Zero-point isotope shift between ³¹P¹H and ³¹P³H

The ³Σ⁻ state of ³¹P¹H, not rotating and with electron spin ignored, is modelled in cm⁻¹ on the whole line by

H = −44.21 d²/dx² + V, V = 31640y² − 900y³ + 1300y⁴ − 600y⁵, y = 1 − e⁻ˣ < 1.

Here x = 1.6(r − 1.425) for a bond length r in Å, and the reduced mass 0.9761 u gives the kinetic coefficient K = 44.21. V was fitted to CCSD(T)/def2-TZVPP energies from 1.13 to 2.04 Å (rms error 6 cm⁻¹ about its unrounded minimum) and made to keep a single well outside that range; the rounded numbers define H.

For ³¹P³H (reduced mass 2.748 u) V is the same and K = 15.7. With E(K) the lowest eigenvalue, bound Δ = E(44.21) − E(15.7), and the rms spread of r in ³¹P¹H. All claims are about this model, not about experiment.

Bounds, including derived ones and any figure marked "at least", are rounded outwards (lower ones down, upper ones up). Percentages of Δ come from the printed bounds, and ⟨V⟩ is the printed upper bound less the kinetic energy.

Sturm's theorem gives V ≥ 31438y², a Morse curve, so at each K used below

E(K) ≥ √(31438K) − K/4.

This is 1167.87 for ³¹P¹H and 698.62 for ³¹P³H. The state exp(−px − be⁻ˣ) has kinetic energy Kp/2. For ³¹P¹H, p = 26.28 and b = 26.8 give 580.9194 and ⟨V⟩ ≈ 591.7628, so E ≤ 1172.6822, with energy variance 71.89. For ³¹P³H, p = 44.48 and b = 45 give 349.1680 and ⟨V⟩ ≈ 352.0751, so E ≤ 701.2431, with energy variance 10.84. From V ≥ 31400y², the next levels are at least 3435 and 2071. Temple's inequality subtracts 71.89/2262.3 and 10.84/1369.8, leaving the lower bounds 1172.6503 and 701.2351.

Subtracting gives 466.6 ≤ Δ ≤ 474.1 with the Morse bound. But H is linear in K, so E(K) is concave, and the slope Δ/28.51 lies between those of chords reaching a distance h further out on either side, to fictitious masses. Errors in E are then multiplied by 28.51/h, while curvature costs more as h grows. With h = 2, the Morse formula gives E(46.21) ≥ 1193.74 and E(13.7) ≥ 652.85, so

(1193.74 − 1172.6822)/2 ≤ Δ/28.51 ≤ (701.2431 − 652.85)/2, or 300 ≤ Δ ≤ 690.

The table repeats this with three grades of bound on E, each also calculated at the fictitious masses. The last multiplies the trial state by a sextic in y (4 ms per mass), which gives [1172.673715, 1172.673716] and [701.240386, 701.240387] for the two real ones.

Δ from | Morse | Temple | Temple, 7 functions
subtraction | [466.6, 474.1] | [471.407, 471.448] | [471.433328, 471.433330]
h = 8 | [340, 753] | [358, 747] | [359, 747]
h = 2 | [300, 690] | [370, 656] | [370, 656]
h = 0.6 | [142, 762] | [371, 641] | [373, 640]
h = 0.2 | [−313, 1007] | [370, 637] | [374, 636]
h = 0.03 | [−4203, 3121] | [345, 642] | [374, 634]

With the Morse bound, subtraction (1.6% of Δ) beats the best chords (83%, at h = 2). With Temple's, subtraction (0.0087% of Δ) beats the best chords (57%, at h = 0.2). With 7 functions, subtraction (4.2×10⁻⁷% of Δ) beats the best chords (55%, at h = 0.03). The table's best ends give 471.433328 ≤ Δ ≤ 471.433330 cm⁻¹. The harmonic rule √31640·(√44.21 − √15.7) = 477.907 is too high by at least 6.4; less the Morse term 28.51/4 it is 470.780, too low by at least 0.65.

The slope dE/dK is ⟨−d²/dx²⟩. Chords to K = 44.21 ± 0.04, with 11 functions, put it between 13.1459 and 13.152, so Heisenberg's inequality gives Var x ≥ 1/(4·13.152). In the other direction, the sum rule Σₙ(Eₙ − E₀)|x₀ₙ|² = 44.21 gives Var x ≤ 44.21/(E₁ − E₀). From V ≥ 31400y², E₂ ≥ 5614, and Lehmann's method with 10 functions proves E₁ − E₀ ≥ 2278.26. Dividing by the scale 1.6 Å⁻¹, the rms spread of r in ³¹P¹H lies in [8.616, 8.707] pm. A grid solution has 8.662 pm, with 2.1% of the sum rule beyond n = 1 (both uncertified). The harmonic value 8.5445 pm is too low by at least 0.071 pm.

Gaps and ratios use the printed bounds unless stated. Intermediate decimals and uncertified values are each rounded from full precision.